The least central charge that holds a charge −1/4 of mass 10 beside an electron, in an S state

In continuous space, with ħ = 1, take particle 1 of mass 1 and charge −1, particle 2 of mass 10 and charge −1/4, and a fixed centre of charge Z:
H = p₁²/2 + p₂²/20 − Z/r₁ − 0.25Z/r₂ + 0.25/r₁₂,
with r₁ and r₂ measured from the centre. The sector with L = 0 and even parity has a level below the 1s energy of particle 1 and the centre exactly when Z exceeds a critical value Z*. Enclose Z*.

Bounds are rounded outwards (lower ones down, upper ones up), with the final value of Z rounded down. Gaps come from the printed numbers, as does the percentage, which is rounded down.

Scaling. In the Bohr units of particle 1 and the centre, with λ = 1/Z, binding means that M(λ) = p₁²/2 + 0.1p₂²/2 − 1/r₁ − 0.25/r₂ + 0.25λ/r₁₂ + ½ has a negative level. M rises with λ, so one trial function bounds λ* = 1/Z* from below. An upper bound needs a proof that M ≥ 0.

Counting levels. With Π the projector on particle 1's 1s state, Cauchy–Schwarz gives 1/r₁₂ ≥ Π/d(r₂), where d(r) = r + 1/r − (1/r + ½)exp(−2r) is the mean of r₁₂ in that state. Outside Π, M is then at least ½ − ⅛ − 0.3125 = 0.0625. So M has no more negative levels than p²/20 + v in the s wave, with v = (1/4)(λ/d − 1/r). At λ = 1.01, v is −0.34, −0.11, −0.023, −0.0031, −1.7e-4 and 9.5e-5 at r = 0.5, 1, 2, 4, 8 and 16. By Sturm's theorem, the nodes of the zero-energy solution in a step potential below v bound the number of levels:
λ | nodes at r | levels, at most
1 | 0.90, 21 | 2
1.005 | 0.91, 36 | 2
1.01 | 0.91 | 1
1.03 | 0.91 | 1
2.065 | none | 0
The projection alone thus gives λ* ≤ 2.065.

Temple's bound for a coupling. M = M(1.01) has at most one negative direction, so any ψ with ⟨M⟩ < 0 gives M ≥ −|Mψ⟩⟨Mψ|/|⟨M⟩|. Cauchy–Schwarz bounds |Mψ⟩⟨Mψ| by K × 0.25/r₁₂, with K = ⟨Mψ|4r₁₂|Mψ⟩. Hence λ* ≤ 1.01 + K/|⟨M⟩|, while any ψ gives λ* ≥ 1.01 − ⟨M⟩/⟨0.25/r₁₂⟩. The two sides are optimized separately and evaluated in interval arithmetic, among
ψ = P(Ω) exp(−r₁ − 2.2r₂) + P(Ω − 1) exp(−2r₁ − 9.4r₂),
where each P(n) is any polynomial of degree n in r₁, r₂, r₁₂ (absent for n < 0).
Ω | terms | λ* ≥ | λ* ≤ | gap/(λ* − 1) | seconds
0 | 1 | 1.47 | 3.50 | 2.7 | 0.01
1 | 5 | 1.70 | 2.05 | 0.47 | 0.01
2 | 14 | 1.746 | 1.789 | 0.057 | 0.02
3 | 30 | 1.7498 | 1.7590 | 0.012 | 0.06
4 | 55 | 1.75036 | 1.75098 | 8.3e-4 | 0.2
5 | 91 | 1.75039 | 1.75063 | 3.2e-4 | 0.7
6 | 140 | 1.750404 | 1.750440 | 4.8e-5 | 2
7 | 204 | 1.750404 | 1.750420 | 2.1e-5 | 4
8 | 285 | 1.7504050 | 1.7504092 | 5.6e-6 | 9
9 | 385 | 1.7504050 | 1.7504067 | 2.3e-6 | 20
At Ω = 3, for example, the upper bound's function has ⟨M⟩ ≈ −0.10658 and K ≈ 0.079822. Gaps are divided by λ* − 1 ≈ 0.750. The best bounds give 0.57129580 ≤ Z* ≤ 0.57129636.

What mattered at Ω = 7:
restriction | terms | λ* ≥ | λ* ≤ | gap/(λ* − 1)
no r₁₂ in P | 64 | 1.71 | 2.08 | 0.49
only even powers of r₁₂ | 120 | 1.748 | 1.801 | 0.071
P linear in r₁₂ | 113 | 1.7502 | 1.7525 | 0.0031
without exp(−2r₁ − 9.4r₂) | 120 | 1.750403 | 1.750460 | 7.6e-5

What follows. Binding survives a net Coulomb repulsion at long range, down to a central charge at least 42.87% below 1. In the last four rungs the best trial function at its threshold has ⟨r₁₂⟩ = 2.48, 2.48, 2.48 and 2.48 (uncertified), and in the last ⟨1/r₁₂⟩ = 0.569. For Z between Z* and 0.990 the sector has exactly one bound level.